A moment bootstrap for the Kondo lattice model on the two-leg ladder at n = 1

Spin-½ electrons move on an infinite one-dimensional lattice with sites A and B in each cell. Each site i also has a localized spin ½, labelled i′. Each cell's bonds, with the far end's cell offset in brackets, are of two types:
  α (legs): A–A(1), B–B(1), with t = 1
  β (rungs): A–B, with t = 1.5
Each site has three bonds.

  H = −Σ_bonds t T_ij + Σ_sites J_K S_i·S_i′,

with T_ij = Σ_σ (c†_iσ c_jσ + h.c.), q_i = n_i − 1 and S_i the spin at i. Here J_K = −2. There is n = 1 electron per site, and e is the ground-state energy per site. Which families of operators raise the lower bound on e most?

Bounds on e are rounded outwards (lower ones down, upper ones up). Gaps and percentages come from the rounded bounds.

For any operators O_a, the matrix ⟨O_a† O_b⟩ is positive semidefinite. The expectation values (moments) of a ground state averaged over the symmetries of H, particle–hole included, obey this. So the least energy of all symmetric moments that do, and that have the given density, is a lower bound, which a sum of squares certifies. Sites are named by position, so B1 is site B of cell 1. The equation of motion
  [c↑(A1), H] = −[c↑(A0) + c↑(A2)] − 1.5 c↑(B1) − (S(A1′)·σ c(A1))↑
suggests which O to try, with σ the Pauli matrices.

Positive density matrices on single bonds, kept throughout, give e ≥ −3.58279. At that optimum the amplitudes g = ⟨c†_i↑ c_j↑⟩ around the unprimed orbital of a site have Σg² = 3 × 0.491² ≈ 0.723, above Pauli's limit ⟨n↑⟩(1 − ⟨n↑⟩) = 0.500 × 0.500 ≈ 0.250. Operators are taken from windows: those of radius 0 to 2, counted in bonds, around the sites A0 A1 hold 2, 6 and 10 sites. Taking as O every c_i and c†_i in the largest window gives −2.14915. That optimum has Σg² = 3 × 0.2416² ≈ 0.175. The orbital is empty, spin up, spin down or doubly occupied with probabilities 0.042, 0.458, 0.458 and 0.042, for which Cauchy–Schwarz allows 0.458(√0.042 + √0.042)² ≈ 0.077, so no state has these moments. Adding b_iσ = (2n_i,−σ − 1)c_iσ and S_i′ c_i gives −1.88665. With windows of radius 0, 1 and 2 this bound is −3.58279, −2.00997 and −1.88665.

Upper bounds come from trial states. Uncorrelated sites, filled at random so as to minimize just the on-site terms, have energy −0.5. A Fermi sea among frozen local spins (hardly any net spin) gives e ≤ −1.79622. Matrix-product states of bond dimension 16, 40 and 100 give e ≤ −1.78224, −1.80684 and −1.81266. A gap is the distance from a lower bound to −1.81266, relative to the energy −0.5 + 1.81266 = 1.31266 gained over the uncorrelated sites.

Each round now tries every remaining family and keeps the best. One-site operators fill the window of radius 2, and the others that of radius 1, which has 6 bonds. Here a pair i, j is a bond; a triple i, j, k is any three connected sites; l is two bonds from i. Adjoints and all spin components are included, and an index may be primed. A ground state also has ⟨[H, O]⟩ = 0, which is tried for number-conserving O of low degree whose equation needs no new moments. Trials above a size limit were skipped. Each entry is the rise of the rounded lower bound, in percent of the distance 0.07399 from −1.88665 to the upper bound, and 0 stands for anything under 0.05.
family | new moments at first | round 1 | round 2 | round 3 | round 4 | round 5 | round 6
{n_i, n_i², S_i S_i′, S_i, c†_i c_j} | 123 | 0.2 | 0 | 0.1 | 0 | 0 | 1.3
{c_i c_i, c_i c_j} | 22 | 0.2 | 0 | 0 | 0 | 0 | 0
q_i c_j | 39 | 0.8 | 0 | 0.4 | 0.8 | kept | kept
S_i c_j | 146 | 8.3 | 4.1 | kept | kept | kept | kept
c†_i c_j c_j | 38 | 0.8 | 0 | 0.4 | 0.7 | 0.4 | 0.3
S_i S_j | 161 | 0 | 0 | 1.0 | 0.7 | 0.6 | kept
{c†_i b_j, b†_i b_j} | 87 | 0 | 0 | 0 | 0 | 0 | 0
S_i b_j | 146 | 1.4 | 0.3 | 1.5 | kept | kept | kept
c†_i c_j c_k | 299 | 0 | 0 | 0.4 | 0.4 | 0.5 | not tried
S_i c_l | 226 | 22.0 | kept | kept | kept | kept | kept
⟨[H, O]⟩ = 0 | 0 | no equations | no equations | 0.2 | 0.3 | 0.2 | 0.1
Once S_i S_j is in, the gain from {n_i, n_i², S_i S_i′, S_i, c†_i c_j} grows from 0% to 1.3%. Once S_i c_j is in, the gain from S_i b_j grows from 0.3% to 1.5%. Most of what S_i b_j offered in round 1 is also supplied by S_i c_l.

In the ladder each row adds to those above it. The last columns are some uncertified means at one optimum. Sums and limits use their unrounded values.
added | moments | largest matrix | seconds for this solve alone | lower bound | gap | S_i·S_i′ | T_ij on α | T_ij on β | Σg² | its Cauchy–Schwarz limit
bonds only | 48 | 10 | <0.1 | −3.58279 | 135% | 0.073 | 1.964 | 1.964 | 0.723 | 0.250
c_i | 52 | 10 | <0.1 | −2.14915 | 26% | 0.229 | 0.966 | 0.966 | 0.175 | 0.077
{b_i, S_i′ c_i} | 76 | 30 | <0.1 | −1.88665 | 5.6% | 0.140 | 0.754 | 1.137 | 0.152 | 0.241
S_i c_l | 302 | 54 | 0.2 | −1.87034 | 4.4% | 0.131 | 0.756 | 1.137 | 0.152 | 0.244
S_i c_j | 466 | 78 | 0.4 | −1.86728 | 4.2% | 0.128 | 0.767 | 1.125 | 0.153 | 0.244
S_i b_j | 796 | 102 | 1 | −1.86615 | 4.1% | 0.126 | 0.770 | 1.125 | 0.153 | 0.244
q_i c_j | 905 | 114 | 2 | −1.86558 | 4.0% | 0.125 | 0.770 | 1.127 | 0.153 | 0.244
S_i S_j | 1053 | 114 | 2 | −1.86513 | 4.0% | 0.125 | 0.768 | 1.129 | 0.153 | 0.244
{n_i, n_i², S_i S_i′, S_i, c†_i c_j} | 1281 | 114 | 3 | −1.86420 | 3.9% | 0.125 | 0.769 | 1.126 | 0.153 | 0.244
all the others at once | 2090 | 174 | 9 | −1.86303 | 3.8% | 0.123 | 0.768 | 1.131 | 0.154 | 0.245
A spin with three neighbours has Σ_j S_i·S_j ≥ −1.25. In the row 'c_i', the unprimed orbital of a site holds a spin with probability 0.916, which allows −1.145, yet the sum is −1.408. The later rows respect this to 0.01 on that orbital.

From the bound −1.86420 after round 6, leaving out c_i costs 0.13948; {b_i, S_i′ c_i} costs 0.13758; S_i c_l costs 0.01241; S_i c_j costs 0.00467; S_i S_j costs 0.00137; S_i b_j costs 0.00098; {n_i, n_i², S_i S_i′, S_i, c†_i c_j} costs 0.00093; q_i c_j costs 0.00048.

The gap 0.05037 of the best bound splits among the terms of H by the difference of their uncertified means:
term | coefficient per site | mean in the bound | in the best trial state | part of the gap
S_i·S_i′ | −2 | 0.1231 | 0.1232 | −0.0002
T_ij on α bonds | −1 | 0.768 | 0.732 | 0.036
T_ij on β bonds | −0.75 | 1.131 | 1.112 | 0.014

Result: −1.86303 ≤ e ≤ −1.81266, a gap of 3.8%. The best mean-field energy found, −1.79622, is too high by 0.01644 to 0.06681.